Searching for the best lower bound from a fixed number of operators: 5 electrons in 4 orbitals of SH at 2.55 Å

SH, with its nuclei 2.55 Å apart along z. We keep 5 electrons in 4 localized ROHF/cc-pVTZ orbitals of the doublet, and freeze the other 12. Filled in the mean field: 1 = s(S), 2 = σ(S–H). Half filled: 3 = p(S). Empty: 4 = σ*(S–H).

Let a_p and b_p remove an up and a down electron from orbital p, and E_pq = a_p†a_q + b_p†b_q. Then H = Σ h_pq E_pq + ½ Σ (pq|rs) (E_pq E_rs − δ_qr E_ps) is defined by these rounded integrals, with h_pq = h_qp and (pq|rs) = (qp|rs) = (rs|pq). Any others are set to zero. That can drop small repulsion integrals, apart from their mean field, which we add to h. With that and the rounding, this H is only a model of the active space. Energies are in millihartree.
h11 = −2452, h22 = −1692, h33 = −1937, h44 = −1586, h12 = −87, h14 = −51, h24 = −296
(11|11) = 531, (11|22) = 328, (11|33) = 483, (11|44) = 336, (22|22) = 383, (22|33) = 309, (22|44) = 391, (33|33) = 487, (33|44) = 312, (44|44) = 427
(12|12) = 44, (13|13) = 105, (14|14) = 51, (23|23) = 13, (24|24) = 156, (34|34) = 14
(11|12) = −11, (11|14) = −12, (11|24) = 133, (22|12) = 29, (22|14) = 30, (22|24) = −28, (33|12) = 3, (33|14) = 4, (33|24) = 111, (44|12) = 17, (44|14) = 22, (44|24) = −55
(12|14) = 47, (12|24) = −2, (13|23) = 4, (13|34) = 6, (14|24) = −8, (23|34) = 13

E₀ is the lowest energy of this finite-basis H for 5 electrons with total spin 1/2. ⟨H⟩ is linear in the moments γ_pq = ⟨E_pq⟩ and Γ(pq|rs) = ⟨E_pq E_rs⟩ − δ_qr γ_ps, the spin-free one- and two-electron reduced density matrices (RDMs). As H is real, we can take the state to be real, with γ_pq = γ_qp and Γ(pq|rs) = Γ(rs|pq) = Γ(qp|sr). Minimizing ⟨H⟩ over all values of the moments that meet a chosen set of necessary conditions is a semidefinite program, and gives a lower bound (the variational 2-RDM method, or bootstrap).

Our operators are the excitations E_pq, the triplet excitations M_pq = √6 b_p†a_q, the singlet pairs S_pq = b_q a_p + b_p a_q, the triplet pairs T_pq = √6 a_q a_p, the hole pairs S† and T†, and c_p = √2 a_p and c†. The square roots only clear fractions. Averaging a state over all directions of its spin leaves γ and Γ unchanged, so we always do so, for trial states too. Then γ and Γ determine the averages of our operators' products, through ⟨a_p†a_q⟩ = γ_pq/2, ⟨a_p†b_r†b_s a_q⟩ = [2Γ(pq|rs) + Γ(ps|rq)]/6 and ⟨a_p†a_r†a_s a_q⟩ = [Γ(pq|rs) − Γ(ps|rq)]/6, and the same with a and b exchanged.

The N-representability conditions that we impose are:
- Sum rules, two for the number of electrons and one for the total spin: Σ γ_pp = 5, Σ_r Γ(pq|rr) = 4γ_pq and Σ Γ(pq|qp) = −4.
- The square O†O has ⟨O†O⟩ ≥ 0 for every real combination O of the operators in a chosen basis, so that their moment matrix ⟨A†B⟩ is positive semidefinite. It has a block for each type of operator, and the constant 1 counts as type E. Complete blocks give the P (S, T), Q (S†, T†) and G (E, M) conditions.

For a cubic operator O, the three-body terms cancel in the anticommutator {O†, O} = O†O + OO†, which we take as its square. So ⟨{O†, O}⟩ ≥ 0 is one more condition on the same moments (Erdahl). Cubic operators in the basis get blocks of their own, with entries ⟨{A†, B}⟩. The blocks Ec and Ma hold the products E_pq c_r (spin 1/2) and M_pq a_r (spin 3/2), and if complete they give the T2 condition. Sc and Ta hold S_pq c_r (spin 1/2) and T_pq a_r (spin 3/2), and give T1. Not all are independent, as S_pq c_r + S_qr c_p + S_rp c_q = 0.

This H is small enough to diagonalize, so we do that first. To make a trial state, we take the main kets of the exact lowest state, and optimize and round their amplitudes. This trial state, which we don't normalize, gives an upper bound. In its kets, pq creates the singlet pair a_p†b_q† + a_q†b_p†, pp creates a_p†b_p†, and a lone p creates a_p†.
ψ = 200|11 22 3⟩ − 93|11 44 3⟩ + 52|11 34 2⟩ + 18|11 24 3⟩ − 10|12 44 3⟩ − 6|22 34 1⟩ − 5|22 44 3⟩ − 2|13 22 4⟩ − 2|13 44 2⟩
Its energy is U ≈ −6700.582, and its correlation energy, counted from its first ket, is 80. The orbitals hold 1.99, 1.59, 1.00 and 0.41 electrons, each rounded separately. By the gap we mean U minus the lower bound, and by a gain or loss a rise or fall of the lower bound. We also use E₀ to judge our progress and decide when to stop.

We start with every linear and quadratic operator in the basis. The bound is then −6703.65.

We may add 13 operators, and want the smallest gap. We first choose them greedily. At each step we look for single operators or small groups that would rule out the current minimizer, and shortlist them, mainly by cheap estimates that use ψ. We try each candidate by solving again, and keep the one that raises the bound most per operator. Those that we show or work through are picked afterwards: the winner, and a sample that favours large gains and violations. Choices are made before rounding, and ties or very near ties are broken arbitrarily. Gains, losses and computed bounds follow from the rounded gaps, so a very small gain or loss shows as zero. Moments, matrix entries, weights and other diagnostics are each rounded from unrounded values, so they can disagree in the last digits, or show as zero when small. Numbers are computed in floating point unless they are called proved. Proved bounds are rounded outwards, and the windows between them come from the printed numbers, as do percentages. By the minimizer we mean the optimal moments, taken near their analytic centre if they aren't unique.

The dual solution is a certificate: it writes ⟨H⟩ as the bound plus nonnegative terms, such as weighted squares. A term's slack is its value in ψ, so the slacks add up to the gap and show where the bound, or ψ, falls short. In a tight certificate, an operator's square can therefore have a large weight only if the operator nearly annihilates ψ. A certificate's split into squares isn't unique, so squares that we quote in different places can come from different splits. If a square averages to −v at the minimizer, forcing it up to zero should raise the bound by about kv²/2, where k is its stiffness. A new operator often gains more than that, since it allows other squares too. One extra solve gives the stiffness of every square: 1/k = gᵀ(∇²Φ)⁻¹g, where g is the gradient of that average with respect to the independent moments, and Φ = −μ Σ log det is the interior-point solver's barrier, summed over the blocks and scalar inequalities, at the central path's point with μ = gap/200.

Step 1. The gap is 3.07. We try 22 candidates, and show 8.
Terms with most slack, taking at most one from each block: the square of M11 + 0.85 M24 − 0.71 M12 − 0.38 M42 + … with weight 22 has 1.6; the square of E34 + 0.56 E32 − 0.16 E23 − 0.08 E43 + … with weight 10 has 0.7; the square of S23† + 0.49 S34† + 0.28 S13† with weight 7.5 has 0.5.
(a) The minimizer has Γ(23|32) = −0.79 (−0.74 in ψ; coefficient 13 in ⟨H⟩, counting every term with this moment) and Γ(22|44) = 0.04 (0.09 in ψ). For A = S23c4 and B = S22c3,
⟨{A†, A}⟩ = 4 − 2γ22 − 2γ33 − 2γ44 + 2Γ(22|33) + Γ(22|44) + 2Γ(23|32) + Γ(33|44) = 0.05
⟨{A†, B}⟩ = 2γ24 − 2Γ(22|24) + 2Γ(23|34) = −0.78, ⟨{B†, B}⟩ = 8 − 8γ22 − 4γ33 + 4Γ(22|22) + 4Γ(22|33) = 3.86
So O = A + 0.2B has ⟨{O†, O}⟩ = −0.11, against 0.028 in ψ.
Adding S22c3 and S23c4 would give the enlarged matrix the lowest eigenvalue −0.10, whose eigenvector's square has stiffness 460, which suggests a gain of 2.3. They gain 0.59, though neither helps alone.
(b) The minimizer has Γ(44|44) = 0.38 (0.33 in ψ) and Γ(24|42) = −0.03 (−0.08 in ψ; coefficient 156 in ⟨H⟩). For A = M42a4 and B = M33a4,
⟨{A†, A}⟩ = 3γ44 − Γ(22|44) − 2Γ(24|42) − 3Γ(44|44) = 0.12
⟨{A†, B}⟩ = −2Γ(23|34) − Γ(24|33) = 0.87, ⟨{B†, B}⟩ = 3γ33 − 3Γ(33|33) − Γ(33|44) − 2Γ(34|43) = 2.90
So O = A − 0.3B has ⟨{O†, O}⟩ = −0.14, against 0.042 in ψ.
Adding M33a4 and M42a4 would give eigenvalue −0.13 and stiffness 410, so we expect 3.5, except that a gain can't exceed the gap. They gain 1.83, though neither helps alone.
Gains from other candidates: E23c4, E43c4 and E44c3 → 1.00; E32c2 and E32c4 → 0.59; M22a3, M23a4 and M43a4 → 1.80; S22c3, S23c4 and S34c2 → 2.02; S23c4, S34c2 and S44c3 → 2.00; S23c4 and S44c3 → 0.58.
We keep M33a4 and M42a4.

Step 2. The gap is 1.235. We try 22 candidates, and show 7.
(a) The minimizer has Γ(34|43) = −0.15 (−0.11 in ψ; coefficient 14 in ⟨H⟩) and Γ(23|34) = −0.45 (−0.42 in ψ; coefficient 26 in ⟨H⟩). For A = E34c2, B = E32c2 and C = E34c4,
⟨{A†, A}⟩ = 2γ33 − Γ(22|33) + Γ(22|44) + 2Γ(34|43) = 0.20
⟨{A†, B}⟩ = Γ(22|24) + Γ(23|34) = −0.51, ⟨{B†, B}⟩ = γ33 + Γ(22|22) − Γ(22|33) = 0.92
⟨{A†, C}⟩ = −Γ(23|34) − Γ(24|33) + Γ(24|44) = 0.51, ⟨{B†, C}⟩ = Γ(24|24) = −0.70, ⟨{C†, C}⟩ = γ33 − Γ(33|44) + Γ(44|44) = 0.92
So O = A + 0.3B − 0.3C has ⟨{O†, O}⟩ = −0.12, against 0.007 in ψ.
Adding E32c2, E34c2 and E34c4 would give eigenvalue −0.10 and stiffness 66, so we expect 0.33. They gain 0.223, though none of them helps alone.
(b) The minimizer has Γ(34|43) = −0.15 (−0.11 in ψ; coefficient 14 in ⟨H⟩) and Γ(23|34) = −0.45 (−0.42 in ψ; coefficient 26 in ⟨H⟩). For A = S34c2, B = S24c3, C = S22c3 and D = S44c3,
⟨{A†, A}⟩ = 4 − 2γ22 − 2γ33 − 2γ44 + Γ(22|33) + Γ(22|44) + 2Γ(33|44) + 2Γ(34|43) = 0.20
⟨{A†, B}⟩ = −2 + γ22 + γ33 + γ44 − Γ(22|44) + Γ(23|32) − Γ(24|42) − Γ(33|44) − Γ(34|43) = 0.02, ⟨{B†, B}⟩ = 4 − 2γ22 − 2γ33 − 2γ44 + Γ(22|33) + 2Γ(22|44) + 2Γ(24|42) + Γ(33|44) = 0.01
⟨{A†, C}⟩ = 2γ24 − 2Γ(22|24) − 2Γ(23|34) − 2Γ(24|33) = 1.01, ⟨{B†, C}⟩ = −4γ24 + 4Γ(22|24) + 2Γ(24|33) = −0.16, ⟨{C†, C}⟩ = 8 − 8γ22 − 4γ33 + 4Γ(22|22) + 4Γ(22|33) = 3.68
⟨{A†, D}⟩ = 2γ24 + 2Γ(23|34) − 2Γ(24|44) = −1.02, ⟨{B†, D}⟩ = −4γ24 + 2Γ(24|33) + 4Γ(24|44) = 0.17, ⟨{C†, D}⟩ = 4Γ(24|24) = −2.81, ⟨{D†, D}⟩ = 8 − 4γ33 − 8γ44 + 4Γ(33|44) + 4Γ(44|44) = 3.69
So O = A − 0.5B − 0.2C + 0.2D has ⟨{O†, O}⟩ = −0.18, against 0.031 in ψ.
Adding S22c3, S24c3, S34c2 and S44c3 would give eigenvalue −0.15 and stiffness 21, so we expect 0.24. They gain 0.904.
Gains from other candidates: M22a4 → 0.138; M22a4 and M32a3 → 0.268; S22c3, S34c2 and S44c3 → 0.226; S33c2 → 0.013; S34c2 and S44c3 → 0.124.
We keep S22c3, S24c3, S34c2 and S44c3.

Step 3. The gap is 0.331. We try 19 candidates, and show 6.
The minimizer has Γ(33|44) = 0.4157 (0.4130 in ψ). For A = E43c3,
⟨{A†, A}⟩ = γ44 + Γ(33|33) − Γ(33|44) = −0.0008
So O = A has ⟨{O†, O}⟩ = −0.00080, against 0 in ψ.
Adding E43c3 would give eigenvalue −0.00079 and stiffness 22000, so we expect 0.007. It gains 0.004.
Other candidates:
add | lowest eigenvector of the enlarged matrix | eigenvalue −v | eigenvector's square in ψ | k | kv²/2 | gain
M11a3, M12a3, M21a3 | M11a3 + 0.1 M12a3 + 0.1 M21a3 | −0.00052 | 0.00086 | 15000 | 0.002 | 0.002
S12c3 | 0.9 S34c2 + 0.5 S24c3 + 0.1 S44c3 − 0.011 S12c3 + … | −0.00018 | 0.0039 | 300000 | 0.005 | 0.005
S13c4 | 0.8 S34c2 + 0.6 S24c3 + 0.1 S44c3 + 0.1 S13c4 + … | −0.0039 | 0.0013 | 24000 | 0.18 | 0.097
S23c1 | 0.9 S34c2 + 0.3 S24c3 + 0.1 S44c3 + 0.03 S23c1 + … | −0.0019 | 0.0027 | 50000 | 0.090 | 0.049
S34c1 | S34c2 + 0.2 S24c3 + 0.1 S44c3 − 0.08 S34c1 + … | −0.0036 | 0.0017 | 20000 | 0.13 | 0.086
We keep S13c4, which takes three electrons from s(S), p(S) and σ*(S–H). The new certificate has S13c4 in the square of S34c2 + 0.49 S24c3 + 0.14 S44c3 + 0.1 S13c4 + …, with weight 23.

With 7 operators added, the bound is −6700.816 and the gap is 0.234. We stop here, because the gap is already small enough. From now on we allow only 7 operators, instead of 13.

Later choices can make earlier ones redundant, so we next try swaps. We take out each of the added operators in turn, try up to 20 likely others in its place, and list the best of them. For up to seven rounds we make the best swap, unless it gains very little. After the first round, a table may show only the best swap and a random sample of the others.

Swap 1. The gap is 0.234.
Terms with most slack: the square of M14 − 0.78 M12 + 0.13 M24 − 0.06 M22 + … with weight 88 has 0.07; the square of S34c2 + 0.49 S24c3 + 0.14 S44c3 − 0.13 S22c3 + … with weight 23 has 0.06.
take out | gap without it | put in | gap then
M33a4 | 0.234 | S13c2 | 0.215
M42a4 | 0.234 | S13c2 | 0.215
S13c4 | 0.331 | S34c1 | 0.245
S22c3 | 0.933 | S14c3 | 0.914
S24c3 | 1.004 | S23c4 | 0.234
S34c2 | 1.235 | S23c4 | 0.234
S44c3 | 0.991 | S12c3 | 0.921
We swap M33a4 for S13c2.

Swap 2. The gap is 0.215.
take out | gap without it | put in | gap then
M42a4 | 0.215 | S11c3 | 0.208
S13c4 | 0.307 | S34c1 | 0.245
S22c3 | 0.923 | S11c3 | 0.911
S24c3 | 2.055 | S23c4 | 0.215
S34c2 | 3.07 | S23c4 | 0.215
We swap M42a4 for S11c3.

Swap 3. The gap is 0.208.
take out | gap without it | put in | gap then
S11c3 | 0.215 | E43c3 | 0.210
S13c2 | 0.227 | S14c3 | 0.212
S13c4 | 0.299 | S34c1 | 0.239
S22c3 | 0.911 | S14c3 | 0.902
S24c3 | 2.053 | S23c4 | 0.208
S34c2 | 3.07 | S23c4 | 0.208
S44c3 | 0.927 | S12c3 | 0.907
These swaps would gain very little, if anything, so we stop.

A greedy search favours the blocks that it has already opened. So for each block that lacks more than 4 operators at the start, we also try filling it first, and using the others only once it stops gaining. In both stages we undo any last steps that gain little per operator. These are the operators picked, with the gap after each:
Block Ec first: E32c2, E32c4, E34c2 and E34c4 → 0.329; E31c4 → 0.232; E31c2 → 0.213; E31c1 → 0.207.
Block Ma first: M33a4 and M42a4 → 1.235; M32a3 → 1.042; M22a4 → 0.967; M11a4 → 0.937; M22a3 and M42a3 → 0.908.
Block Sc first: S22c3, S23c4, S34c2 and S44c3 → 0.331; S13c4 → 0.234; S13c2 → 0.215; S11c3 → 0.208.
We also try a beam search, with a tighter shortlist. It extends each basis by only its most promising candidates, and keeps the best four such bases of each size, counting those with equal gaps as one. It picks these, with the gap after each: S22c3 and S23c4 → 2.476; S24c3 → 1.053; S44c3 → 0.331; S13c4 → 0.234; S14c3 → 0.218; S12c3 → 0.201.

We can also work downwards, by completing blocks and then repeatedly dropping the new operators that the certificate needs least, until few enough are left:
blocks completed | new operators | gap with them all | left after pruning | gap
Ec | 64 | 0.041 | E11c4, E22c4, E24c2, E32c3, E34c3, E42c4, E44c2 | 1.556
Sc | 24 | 0.130 | S22c1, S22c3, S23c4, S34c1, S34c2, S44c1, S44c3 | 0.245
all | 116 | 0.017 | E13c1, E22c3, E23c2, E24c3, E42c3, E43c4, E44c3 | 0.536
We also try completing block Ma, but even that doesn't beat the greedy choice, so we don't prune it.

The best choice that we kept is S12c3, S13c4, S14c3, S22c3, S23c4, S24c3 and S44c3, with a gap of 0.201 against the greedy 0.234. It has 4 operators in common with the greedy choice.

Completing every cubic block would leave a gap of 0.017.

The sum-of-squares certificate for the conditions that we chose, rounded to rational numbers and verified in exact arithmetic, proves E₀ ≥ −6700.784. These are some of its main squares:
weight | operator | slack
130 | S14† + 0.38 S24† − 0.23 S11† − 0.18 S22† + … | 0.0001
97 | E24 − 0.98 E44 − 0.87 E22 + 3.23 + … | 0.019
77 | S12† + 0.31 S22† − 0.21 S24† − 0.11 S11† + … | 0.0005
49 | S11† + 0.61 S24† + 0.55 S33† + 0.25 S22† + … | 0.007
19 | S44 − 0.45 S24 + 0.45 S22 + 0.1 S33 + … | 0.028
23 | S23c4 + 0.51 S24c3 + 0.13 S22c3 − 0.13 S44c3 + … | 0.013
Since S11† puts an electron into the nearly full s(S), it nearly annihilates ψ, and its square averages to only 0.0019 there.
To see why S44 and S22 go together, note that S44|11 44 3⟩ = S22|11 22 3⟩. These kets have amplitudes −93 and 200 in ψ, so they cancel in S44 + 0.47 S22. Its square averages to 0.016 in ψ, against 0.67 for S44 alone.
Note that S23c4|11 34 2⟩ = −0.5 S22c3|11 22 3⟩ and S23c4|11 24 3⟩ = −0.5 S22c3|11 22 3⟩. In ψ, |11 34 2⟩, |11 24 3⟩ and |11 22 3⟩ have amplitudes 52, 18 and 200, so they cancel in S23c4 + 0.17 S22c3. Its square averages to 0.034 in ψ, against 0.19 for S23c4 alone.

With the trial state, we have proved −6700.784 ≤ E₀ ≤ −6700.582, a window of 0.202, or 0.25% of ψ's correlation energy. Our earlier diagonalization gave E₀ ≈ −6700.596, so the lower bound is off by 0.188 and the upper by 0.014.